Quantum energy of scalar vibrations on the bisected hexagonal lattice with two types of bond at T = 1/4

The infinite bisected hexagonal lattice has sites A to F in each cell (r₁,r₂). With a bare letter meaning cell 0, the bonds of type 1 are the translates of A–B, A–C, A–F(0,−1), B–D(−1,0), B–E, B–E(0,−1), C–D, C–E, C–E(1,−1), D–F, E–F and E–F(−1,0); those of type 2 are the translates of A–E, A–E(0,−1), A–E(1,−1), D–E, D–E(1,0) and D–E(1,−1). Each site has one displacement u, with mass 2 on A, D and 1 on B, C, E, F. Bonds have energy ½κ(u − u′)², with κ = 2 on type 1 and 1 on type 2. With ħ and Boltzmann's constant 1, bound W, the excess of the quantum over the classical mean energy per mode.

Bounds are rounded outwards (lower ones down, upper ones up), and the gaps between them come from the printed numbers.

W is the mean of g = T(y coth y − 1), y = 2√x, over the eigenvalues x = ω² of D, the matrix of force constants with each row divided by the mass of its site. As a sum of 2Tx/(x + ν²) over Matsubara frequencies ν, g(x) has derivatives of alternating sign. The absolute entries of D map the site weights (1, 2, 2, 1, 6, 2) to (39/2, 44, 44, 39/2, 138, 44), at most 23 times as much, so x ≤ 23.

Each of the two sites A and D has three springs of 2 to mass 1 and three springs of 1 to mass 1, so Dᵢᵢ = 9/2 and (D²)ᵢᵢ = (9/2)² + 3×2 + 3×1/2 = 111/4.
Each of the three sites B, C and F has two springs of 2 to mass 2 and two springs of 2 to mass 1, so Dᵢᵢ = 8 and (D²)ᵢᵢ = 8² + 2×2 + 2×4 = 76.
Site E has six springs of 2 to mass 1 and six springs of 1 to mass 2, so Dᵢᵢ = 18 and (D²)ᵢᵢ = 18² + 6×4 + 6×1/2 = 351.

For k = 0, 1, …, the moments mₖ = ⟨xᵏ⟩ begin 1, 17/2, 423/4, 13241/8, 472035/16, 17974037/32, 706152175/64. The means of (23 − x)xᵏ begin 29/2, 359/4, 6217/8, 137051/16, 3739573/32, 120653527/64.

A Gauss, Radau or Lobatto rule replaces the spectrum by a few weighted nodes with the same moments up to order K, fixing none, one or both ends of x's range as nodes. The others are the roots of a polynomial that is orthogonal under the weight which vanishes at those ends. The rule integrates a Hermite interpolant of g, whose remainder has one sign, so rules with a node at 0 give lower bounds and the others upper bounds.
K = 1: Lobatto gives (29/46) g(0) + (17/46) g(23), so W ≥ 0.793.
   Gauss gives g(17/2), so W ≤ 1.208.
K = 2: Radau gives (134/423) g(0) + (289/423) g(423/34), so W ≥ 1.034.
   Radau gives (841/975) g(359/58) + (134/975) g(23) ≈ 0.8574 + 0.2952, so W ≤ 1.153.
K = 3: Lobatto gives 0.17977 g(0) + 0.72276 g(6217/718) + 0.097470 g(23) ≈ 0 + 0.883 + 0.209, so W ≥ 1.092.
   Gauss, from the roots of 134x² − 3025x + 11542, gives 0.71694 g(4.8632) + 0.2831 g(17.71) ≈ 0.612 + 0.525, so W ≤ 1.137.
K = 4: Radau, from the roots of 46168x² − 1211826x + 6086681, gives 0.1098 g(0) + 0.69545 g(6.7677) + 0.19473 g(19.481) ≈ 0 + 0.7308 + 0.3811, so W ≥ 1.111.
   Radau, from the roots of 51412x² − 871288x + 2637555, gives 0.57244 g(3.946) + 0.35932 g(13.00) + 0.068242 g(23) ≈ 0.426 + 0.558 + 0.147, so W ≤ 1.131.
K = 5: Lobatto, from the roots of 703348x² − 16348688x + 74432479, gives 0.092623 g(0) + 0.66594 g(6.214) + 0.19953 g(17.03) + 0.041904 g(23) ≈ 0 + 0.6636 + 0.3618 + 0.0900, so W ≥ 1.1154.
   Gauss, from the roots of 1336852x³ − 41004924x² + 309776159x − 509483805, gives 0.292082 g(2.28355) + 0.5423 g(8.313) + 0.16561 g(20.076) ≈ 0.14872 + 0.64623 + 0.32962, so W ≤ 1.1246.

Gaps are relative to the last row's midpoint, W ≈ 1.12, and some odd K are skipped.
K | W ≥ | W ≤ | gap/W
6 | 1.1214 | 1.1242 | 0.25%
7 | 1.1222 | 1.1237 | 0.13%
8 | 1.12254 | 1.12323 | 0.062%
10 | 1.12284 | 1.12301 | 0.015%
12 | 1.122904 | 1.122939 | 0.0031%
14 | 1.1229177 | 1.1229268 | 0.00081%
16 | 1.1229215 | 1.1229231 | 0.00014%
17 | 1.12292178 | 1.12292257 | 7.1×10⁻⁵%
These rules and 20 exact moments took 0.2 s. The Wigner–Kirkwood series begins 17/6 − 47/5 + 52964/945 − 125876/315 ≈ −350.1, with growing terms. At K = 8, knowing only x ≤ 46 gives W ≤ 1.12349, and having no ceiling W ≤ 1.12363, which multiply the gap by 1.4 and 1.6.

The derivatives of √x and ln x alternate too, so the K = 17 rules put the zero-point energy per mode at 1.36950 ≤ ⟨ω⟩/2 ≤ 1.37029. For the classical free energy T⟨ln(ω/T)⟩ they give only the upper bound 0.5789, since the lower rule has a node at ω = 0.